The monomer–dimer gas on a three-dimensional net with coordination 4 and 6

The infinite net has sites A, B and C in each cell (r₁,r₂,r₃). The bonds are A–B, A–B(0,−1,0), A–C(1,0,0), A–C(1,0,−1), B–B(1,0,0), B–C, B–C(0,1,0), C–C(1,0,0) and their translates, where a bare letter means cell 0. Dimers cover bonds, no two sharing a site, with activity z = 1. Bound the pressure p = lim (ln Z)/N per site.

Bounds are rounded outwards (lower ones down, upper ones up). Gaps and percentages come from the printed numbers.

By Heilmann–Lieb the matching polynomial's roots are real, with squares x ≤ 4(6 − 1) = 20. So p is the mean of g(x) = ½ ln(1 + x), whose derivatives alternate in sign. By Godsil, ⟨xᵏ⟩ counts closed walks of length 2k on the tree of self-avoiding paths.

From A, the paths of 1, 2, … steps number 4, 20, 92, 386, 1662, and the closed walks of 2, 4, … steps 4, 4² + 4×5 = 36, 4³ + 2×4×20 + 4×5² + 92 = 416, then 5394 and 74600.
From B, the paths of 1, 2, … steps number 6, 26, 114, 486, 2078, and the closed walks of 2, 4, … steps 6, 6² + 2×3 + 4×5 = 62, 6³ + 2×6×26 + 2×3² + 4×5² + 114 = 760, then 10146 and 142568.
From C, the paths of 1, 2, … steps number 6, 26, 114, 488, 2084, and the closed walks of 2, 4, … steps 6, 6² + 2×3 + 4×5 = 62, 6³ + 2×6×26 + 2×3² + 4×5² + 114 = 760, then 10148 and 142648.
With seven rings of 4 bonds per cell, the mean first departs from that on the tree of all non-reversing paths at k = 4: 25744/3 − 8×7/3 = 25688/3.

For k = 0, 1, …, the moments mₖ = ⟨xᵏ⟩ begin 1, 16/3, 160/3, 1936/3, 25688/3, 359816/3, 5222776/3, 25915312. The means of (20 − x)xᵏ begin 44/3, 160/3, 1264/3, 4344, 153944/3, 657848.

A Gauss, Radau or Lobatto rule replaces the spectrum by a few weighted nodes with the same moments up to order K, fixing none, one or both ends of x's range as nodes. The others are the roots of a polynomial that is orthogonal under the weight which vanishes at those ends. The rule integrates a Hermite interpolant of g, whose remainder has one sign, so rules with a node at 0 give lower bounds and the others upper bounds.
K = 1: Lobatto gives (11/15) g(0) + (4/15) g(20), so p ≥ 0.405.
   Gauss gives g(16/3), so p ≤ 0.923.
K = 2: Radau gives (7/15) g(0) + (8/15) g(10), so p ≥ 0.639.
   Radau gives (121/135) g(40/11) + (14/135) g(20) ≈ 0.6874 + 0.1579, so p ≤ 0.846.
K = 3: Lobatto gives (469/1185) g(0) + 0.5579 g(79/10) + (28/605) g(20) ≈ 0 + 0.610 + 0.070, so p ≥ 0.680.
   Gauss, from the roots of 2x² − 29x + 48, gives 0.6793 g((29 − √457)/4) + 0.32068 g((29 + √457)/4) ≈ 0.3623 + 0.4184, so p ≤ 0.781.
K = 4: Radau, from the roots of 6x² − 113x + 404, gives (91/303) g(0) + 0.4857 g(4.797) + 0.2140 g(14.04) ≈ 0 + 0.4268 + 0.2900, so p ≥ 0.716.
   Radau, from the roots of 134x² − 1657x + 2176, gives 0.61145 g(1.494) + 0.36711 g(10.87) + 0.021441 g(20) ≈ 0.2794 + 0.4541 + 0.0326, so p ≤ 0.767.
K = 5: Lobatto, from the roots of 7616x² − 127478x + 386753, gives 0.2692 g(0) + 0.4629 g(3.980) + 0.2578 g(12.76) + 0.01011 g(20) ≈ 0 + 0.3716 + 0.3379 + 0.0154, so p ≥ 0.724.
   Gauss, from the roots of 728x³ − 16902x² + 95293x − 76592, gives 0.49573 g(0.96067) + 0.3518246 g(7.343940) + 0.152445 g(14.9124) ≈ 0.166884 + 0.373204 + 0.210915, so p ≤ 0.752.
K = 6: Radau, from the roots of 67018x³ − 1846950x² + 14252782x − 26644269, gives 0.22085 g(0) + 0.40077 g(2.754) + 0.26447 g(9.326) + 0.11391 g(15.48) ≈ 0 + 0.2651 + 0.3087 + 0.1596, so p ≥ 0.733.
   Radau, from the roots of 1561819x³ − 33011405x² + 164256396x − 111550742, gives 0.45573 g(0.80414) + 0.3502 g(6.354) + 0.1893 g(13.98) + 0.004777 g(20) ≈ 0.1345 + 0.3494 + 0.2562 + 0.0073, so p ≤ 0.748.

Gaps are relative to the last row's midpoint, p ≈ 0.740, and K = 9 is skipped.
K | p ≥ | p ≤ | gap/p
6 | 0.733 | 0.748 | 2.0%
7 | 0.7354 | 0.7432 | 1.1%
8 | 0.7378 | 0.7421 | 0.58%
10 | 0.7391 | 0.7405 | 0.19%
11 | 0.73931 | 0.74008 | 0.10%
These rules and 11 exact moments took 2 s. The Mayer series begins 8/3 − 40/3 + 968/9 − 3211/3 ≈ −973.4, with growing terms. Over a range of z, K = 8 gives:
z | p ≥ | p ≤
1/4 | 0.354460 | 0.354527
1/2 | 0.52746 | 0.52819
1 | 0.7378 | 0.7421
2 | 0.977 | 0.993
4 | 1.237 | 1.276
10 | 1.598 | 1.686

The covered share of the sites is ρ = ⟨zx/(1 + zx)⟩. Its derivatives in x alternate too, and the rules without the top node are Padé approximants. These are the first few.
ρ ≤ 16z/(3 + 16z) ≤ 0.8422
ρ ≥ 16z/(3 + 30z) ≥ 0.4848
ρ ≤ (32z + 144z²)/(6 + 87z + 144z²) ≤ 0.7427
ρ ≥ (96z + 848z²)/(18 + 339z + 1212z²) ≥ 0.6016
ρ ≤ (11648z + 153952z² + 229776z³)/(2184 + 50706z + 285879z² + 229776z³) ≤ 0.6955
K = 11 gives 0.6598 ≤ ρ ≤ 0.6643. The Bethe approximation, which ignores rings, gives p ≈ 0.73892, and that lies 0.053% of p below the lower bound.